A particle in a floor plan of ten rectangles

· A B ·
C D E F
G H I ·
J · · ·

The columns are 1, 2, 2 and 2 wide, and the rows, from the top, 2, 2, 4 and 2 high. Bound the lowest eigenvalue λ of the continuum −∇² in the lettered region, with ψ = 0 on its walls. How is the kinetic energy shared between the directions?

Bounds, including the ranges in percent, are rounded outwards (lower ones down, upper ones up). Gaps and those ranges come from the printed bounds.

Enlarging the region lowers λ, so the enclosing 7×10 box gives λ ≥ π²(1/49 + 1/100) ≥ 0.3001. Rounding it into a disc of the same area 44 also lowers it (Faber–Krahn), so λ ≥ 2.4048²π/44 ≥ 0.4129. Along a wall-to-wall chord of length ℓ, the kinetic energy is at least π²/ℓ² per unit probability. Summed over the axis-parallel chords through a point, 1/ℓ² is 1/64 + 1/49 = 113/3136 in C, D and E; 1/64 + 1/25 = 89/1600 in G, H and I; 1/64 + 1/16 = 5/64 in A and B; 1/49 + 1/4 = 53/196 in F; 1/64 + 1 = 65/64 in J. So λ ≥ 113π²/3136 ≥ 0.3556.

The inscribed 5×6 rectangle CDEGHI gives λ ≤ 61π²/900 ≤ 0.6690. A better trial state mixes the normalized ground states of three rectangles, each extended by zero: u₁ on CDEGHI (5×6, level 0.6690), u₂ on ABDEHI (4×8, level 0.7711) and u₃ on CDEF (7×2, level 2.669). Where they overlap, (∫uᵢuⱼ, ∫∇uᵢ·∇uⱼ) is (0.828, 0.455) for u₁u₂; (0.307, 0.147) for u₁u₃; (0.503, 0.180) for u₂u₃. These are rounded to the safe side, and ψ = 10u₁ + 5u₂ + u₃ has ∫ψ² ≥ 219.97 and ∫|∇ψ|² ≤ 139.0865, so λ ≤ 0.6323.

Hersch's method gives each shared edge its own number p, and adds p∫ψ² over that edge to the energy on one side and −p∫ψ² on the other, which changes nothing in total. Each rectangle then separates into intervals with these Robin coefficients at their ends (∞ at walls), and λ is at least the lowest rectangle's level. The table gives each interval's two coefficients and its ground state, with rounded constants and coordinates measured within the rectangle, and adds up the exact levels, each rounded down.

rectangle | x ends: ground state | y ends: ground state | level ≥
A | (∞, 0.03): sin(0.804x) | (−0.57, ∞): sinh(0.329(2−y)) | 0.646 − 0.108 = 0.538
B | (−0.03, ∞): sin(0.766(2−x)) | (−0.53, ∞): sinh(0.213(2−y)) | 0.586 − 0.046 = 0.540
C | (∞, −1.04): sinh(0.348x) | (0.04, ∞): sin(0.810(2−y)) | −0.121 + 0.656 = 0.535
D | (1.04, 0.08): sin(0.593x + 0.52) | (−0.03, 0.57): cos(0.428y + 0.070) | 0.351 + 0.183 = 0.534
E | (−0.08, 1.4): sin(0.530(2−x) + 0.36) | (0.11, 0.53): cos(0.509y − 0.21) | 0.280 + 0.259 = 0.539
F | (−1.4, ∞): sinh(1.39(2−x)) | (∞, ∞): sin(πy/2) | −1.930 + 2.467 = 0.537
G | (∞, −0.85): sin(0.661x) | (3.05, −0.04): sin(0.336y + 0.11) | 0.436 + 0.112 = 0.548
H | (0.85, 0.16): cos(0.605x − 0.95) | (∞, 0.03): sin(0.411y) | 0.366 + 0.168 = 0.534
I | (−0.16, ∞): sin(0.668(2−x)) | (∞, −0.11): sin(0.307y) | 0.445 + 0.093 = 0.538
J | (∞, ∞): sin(πx) | (∞, −3.05): sinh(3.05y) | 9.869 − 9.303 = 0.566

Hence λ ≥ 0.534, set by D and H. Subdividing tightens this. Each row below uses the optimal p on its grid for the lower bound, and Rayleigh–Ritz with piecewise biquadratic functions for the upper one. Graded parts grow as 1:3:5:… from both ends.

parts per side | numbers p | functions | lower | upper | gap/upper | time
1 | 12 | 25 | 0.537 | 0.565 | 5.0% | 7 ms
2 equal | 64 | 129 | 0.544 | 0.561 | 3.0% | 10 ms
4 equal | 288 | 577 | 0.5512 | 0.5592 | 1.4% | 40 ms
8 equal | 1216 | 2433 | 0.5549 | 0.5586 | 0.66% | 0.1 s
8 graded | 1216 | 2433 | 0.5565 | 0.5583 | 0.32% | 0.1 s
16 graded | 4992 | 9985 | 0.55770 | 0.55819 | 0.088% | 0.6 s

The certificate's 0.534 closes 83% of the gap between Faber–Krahn's 0.4129 and the upper bound 0.55819.

Let T be the ground state's kinetic energy along the x axis. Multiplying that term by t is the same as dividing lengths along the axis by √t, and the new level is at most 0.55819 + (t − 1)T.

t | lower | upper | hence
0.25 | 0.26458 | 0.26486 | T ≤ 0.392
0.64 | 0.41976 | 0.42032 | T ≤ 0.385
0.81 | 0.48526 | 0.48594 | T ≤ 0.384
1.21 | 0.63597 | 0.63695 | T ≥ 0.370
1.44 | 0.7208 | 0.7220 | T ≥ 0.369
4 | 1.5946 | 1.5983 | T ≥ 0.345

With 0.55770 ≤ λ ≤ 0.55819, T is 66% to 69% of λ along x (the best trial state has 67.7%).